Which solvable potential comes closest to a charge with two screening lengths?

In the continuum in three dimensions, H = −½∇² + V(r) in atomic units, with V(r) = −(12e^(−r) + 10e^(−10r))/r. With n radial nodes, bound the levels (n = 0, ℓ = 0), (n = 1, ℓ = 0), (n = 1, ℓ = 1) and (n = 2, ℓ = 0) by pointwise comparison with solvable potentials. Errors, in brackets, are relative to the binding energy.

Bounds are rounded outwards (lower ones down, upper ones up). Errors and the gap come from the printed numbers.

Let U be V plus the centrifugal term. If U − W ≥ c everywhere, min–max puts each level above c plus W's level, and U − W ≤ c puts it below. Each c is proved in interval arithmetic, for rounded parameters. Only some of the forms tried are listed. On each side the last is the best, leaving aside any that barely improves on a simpler one. Errors are measured from the middle of the node count's interval.

For n = 0, ℓ = 0, U = −(12e^(−r) + 10e^(−10r))/r, and a validated node count gives −157.02 < E < −157.01.
- The Kratzer form, W = ½[s(s − 1)/r² − b/r], has the level ½[−b²/(2n + 2s)²]. With s = 0.91 and b = 35.8: W = −0.04095/r² − 17.9/r and U − W ≥ −0.4, tightest at r ≈ 0.021 and ∞. Adding ½[−(35.8/1.82)²] ≈ −193.5 gives E ≥ −194 (24%).
- The Eckart form, W = ½[s(s − 1)α²/sinh²(αr) − bα coth(αr)], has the level ½[−b²/(2n + 2s)² − α²(n + s)²] if b > 2α(n + s)². With α = 6.4, s = 1 and b = 44: W = −140.8 coth(6.4r) and U − W ≥ 103.85, tightest at r ≈ 0.094. Adding ½[−(44/2)² − 6.4²] ≈ −262.48 gives E ≥ −158.7 (1.1%).
- Coulomb, with s = 1 and b = 42.3: W = −21.15/r and U − W ≤ 73.43, tightest at r ≈ 0.048. Adding ½[−(42.3/2)²] ≈ −223.66 gives E ≤ −150.2 (4.3%).
- Eckart, with α = 4, s = 1 and b = 43: W = −86 coth(4r) and U − W ≤ 86.32, tightest at r ≈ 0.043 and ∞. Adding ½[−(43/2)² − 4²] ≈ −239.13 gives E ≤ −152.8 (2.7%).
- From above, the search found no gain from moving s away from 1 in the Coulomb form.
The gap is 3.8%. This is how far the two best curves lie from U:
r | 0.013 | 0.032 | 0.064 | 0.11 | 0.18
probability inside r | 2% | 15% | 50% | 83% | 98%
Eckart, below | 5.75 | 3.12 | 0.65 | 0.16 | 3.32
Eckart, above | 17.60 | 0.89 | 1.34 | 6.40 | 11.78

For n = 1, ℓ = 0, U = −(12e^(−r) + 10e^(−10r))/r, and a validated node count gives −15.77 < E < −15.76.
- Eckart, with α = 3.5, s = 0.97 and b = 40.8: W = −0.1782375/sinh²(3.5r) − 71.4 coth(3.5r) and U − W ≥ 59.93, tightest at r ≈ 0.35. Adding ½[−(40.8/3.94)² − 6.895²] ≈ −77.39 gives E ≥ −17.5 (11%).
- Coulomb, with s = 1 and b = 27.4: W = −13.7/r and U − W ≤ 14.39, tightest at r ≈ 0.29. Adding ½[−(27.4/4)²] ≈ −23.46 gives E ≤ −9.0 (43%).
- Eckart, with α = 1.7, s = 1 and b = 32: W = −27.2 coth(1.7r) and U − W ≤ 27.28, tightest at r ≈ 0.22 and ∞. Adding ½[−(32/4)² − 3.4²] ≈ −37.78 gives E ≤ −10.5 (33%).

For n = 1, ℓ = 1, U = −(12e^(−r) + 10e^(−10r))/r + 1/r², and a validated node count gives −1.300 < E < −1.299.
- Eckart, with α = 0.94, s = 1.6 and b = 20.9: W = 0.424128/sinh²(0.94r) − 9.823 coth(0.94r) and U − W ≥ 9.58, tightest at r ≈ 1.1. Adding ½[−(20.9/5.2)² − 2.444²] ≈ −11.064 gives E ≥ −1.49 (15%).
- Eckart, with α = 0.9, s = 2 and b = 23.3: W = 0.81/sinh²(0.9r) − 10.485 coth(0.9r) and U − W ≤ 10.515, tightest at r ≈ 0.66 and 4.9. Adding ½[−(23.3/6)² − 2.7²] ≈ −11.185 gives E ≤ −0.67 (48%).

For n = 2, ℓ = 0, U = −(12e^(−r) + 10e^(−10r))/r, and a validated node count gives −2.191 < E < −2.190.
- Eckart, with α = 1.7, s = 0.92 and b = 37.5: W = −0.106352/sinh²(1.7r) − 31.875 coth(1.7r) and U − W ≥ 29.607, tightest at r ≈ 0.025 and 0.88. Adding ½[−(37.5/5.84)² − 4.964²] ≈ −32.937 gives E ≥ −3.33 (52%).
- Eckart, with α = 0.86, s = 1 and b = 23.1: W = −9.933 coth(0.86r) and U − W ≤ 9.933, tightest at r = ∞. Adding ½[−(23.1/6)² − 2.58²] ≈ −10.739 gives E ≤ −0.80 (63%).

By these comparisons, the step from (n = 2, ℓ = 0) up to (n = 1, ℓ = 1) is between −0.7 and 2.7, which leaves their order open.